Ground-state positivity for the transverse-field Ising model on a graph of five sites and seven bonds

Each site has a spin ½ with Pauli matrices X, Y, Z, and a string is a product of these. Without a trial state, bound ⟨O⟩ from below in every ground state, for
  (a) H = Z₁Z₂ + Z₁Z₃ + 2Z₁Z₄ + Z₂Z₅ + Z₃Z₄ + 2Z₃Z₅ + Z₄Z₅ − 3X₁ − 2X₂ − 3X₃ − 3X₄ − 3X₅
    O = X₁
  (b) H = −2Z₁Z₂ − 2Z₁Z₃ − 2Z₁Z₄ − 2Z₂Z₅ − 4Z₃Z₄ − 2Z₃Z₅ − 2Z₄Z₅ − 2X₁ − 2X₂ − X₃ − X₄ − 2X₅
    O = Z₃Z₄

Lower bounds are rounded down. Percentages come from the rounded numbers as printed.

(a) No operator A can lower a ground state's energy E₀, so ⟨A†[H, A]⟩ = ⟨A†(H − E₀)A⟩ ≥ 0. Write Re for the Hermitian part. Squares have nonnegative means in any state. A commutator with H has mean 0 in any eigenstate. Take
  A₁ = 11Z₁ − 6iY₁ − Z₂
    [H, A₁] = −12X₁Z₂ − 36Z₁ − 12X₁Z₃ − 24X₁Z₄ + 66iY₁ − 4iY₂
    Re(A₁†[H, A₁]) = −792 − 36Z₁Z₂ − 72Z₁Z₃ − 144Z₁Z₄ + 954X₁ + 4X₂ + 12X₁Z₂Z₃ + 24X₁Z₂Z₄ + 24Y₁Y₂
  A₂ = 3X₁ + Z₁Z₂ − iY₁Z₃ − 2iY₁Z₄
    A₂†A₂ = 15 + 6Z₁Z₃ + 12Z₁Z₄ − 2X₁Z₂Z₃ − 4X₁Z₂Z₄ + 4Z₃Z₄
  i[H, Y₁Z₂]/2 = X₁ + X₁Z₂Z₃ + 2X₁Z₂Z₄ + 3Z₁Z₂ − 2Y₁Y₂, whose mean is 0
Let W = Re(A₁†[H, A₁]) + 12A₂†A₂ + 12(i[H, Y₁Z₂]/2), and compare it with O term by term:
operator | coefficient in W | in 966·O
X₁ | 954 + 12 = 966 | 966
Z₁Z₂ | −36 + 12·3 = 0 | 0
Z₁Z₃ | −72 + 12·6 = 0 | 0
Z₁Z₄ | −144 + 12·12 = 0 | 0
X₂ | 4 | 0
X₁Z₂Z₃ | 12 + 12·(−2) + 12 = 0 | 0
X₁Z₂Z₄ | 24 + 12·(−4) + 12·2 = 0 | 0
Y₁Y₂ | 24 + 12·(−2) = 0 | 0
Z₃Z₄ | 12·4 = 48 | 0
1 | −792 + 12·15 = −612 | 0
So 966·O = W + 612 − 4X₂ − 48Z₃Z₄. As ⟨W⟩ ≥ 0 and no string's mean exceeds 1 in size, ⟨O⟩ ≥ (612 − 4 − 48)/966 = 40/69 ≥ 0.5797.

Numerically (uncertified) the mean is 0.907, of which the bound proves 64%.

(b) Take
  A₁ = X₃ + iY₃Z₄
    [H, A₁] = −4iZ₁Y₃ − 4Z₁X₃Z₄ − 8iY₃Z₄ − 8X₃ − 4iY₃Z₅ − 4X₃Z₄Z₅ + 2Z₃Z₄ − 2Y₃Y₄
    Re(A₁†[H, A₁]) = −16 + 8Z₁Z₃ − 8Z₁Z₄ + 16Z₃Z₄ + 8Z₃Z₅ − 8Z₄Z₅ + 2X₃ + 2X₄
  A₂ = Y₄ − iZ₃X₄
    [H, A₂] = −4Z₁Z₃Y₄ + 4iZ₁X₄ + 8iZ₃X₄ − 8Y₄ − 4Z₃Y₄Z₅ + 4iX₄Z₅ + 2Y₃X₄ − 2iZ₄
    Re(A₂†[H, A₂]) = −16 − 8Z₁Z₃ + 8Z₁Z₄ + 16Z₃Z₄ − 8Z₃Z₅ + 8Z₄Z₅ + 2X₃ + 2X₄
  A₃ = 4 − 4Z₃Z₄ − X₃ − X₄
    A₃² = 34 − 32Z₃Z₄ − 8X₃ − 8X₄ + 2X₃X₄
Let W = 2Re(A₁†[H, A₁]) + 2Re(A₂†[H, A₂]) + A₃²:
operator | in W | in 32·O
Z₃Z₄ | 2·16 + 2·16 − 32 = 32 | 32
Z₁Z₃ | 2·8 + 2·(−8) = 0 | 0
Z₁Z₄ | 2·(−8) + 2·8 = 0 | 0
Z₃Z₅ | 2·8 + 2·(−8) = 0 | 0
Z₄Z₅ | 2·(−8) + 2·8 = 0 | 0
X₃ | 2·2 + 2·2 − 8 = 0 | 0
X₄ | 2·2 + 2·2 − 8 = 0 | 0
X₃X₄ | 2 | 0
1 | 2·(−16) + 2·(−16) + 34 = −30 | 0
So 32·O = W + 30 − 2X₃X₄. Thus ⟨O⟩ ≥ (30 − 2)/32 = 7/8 = 0.875.

Numerically the mean is 0.980, of which the bound proves 89%.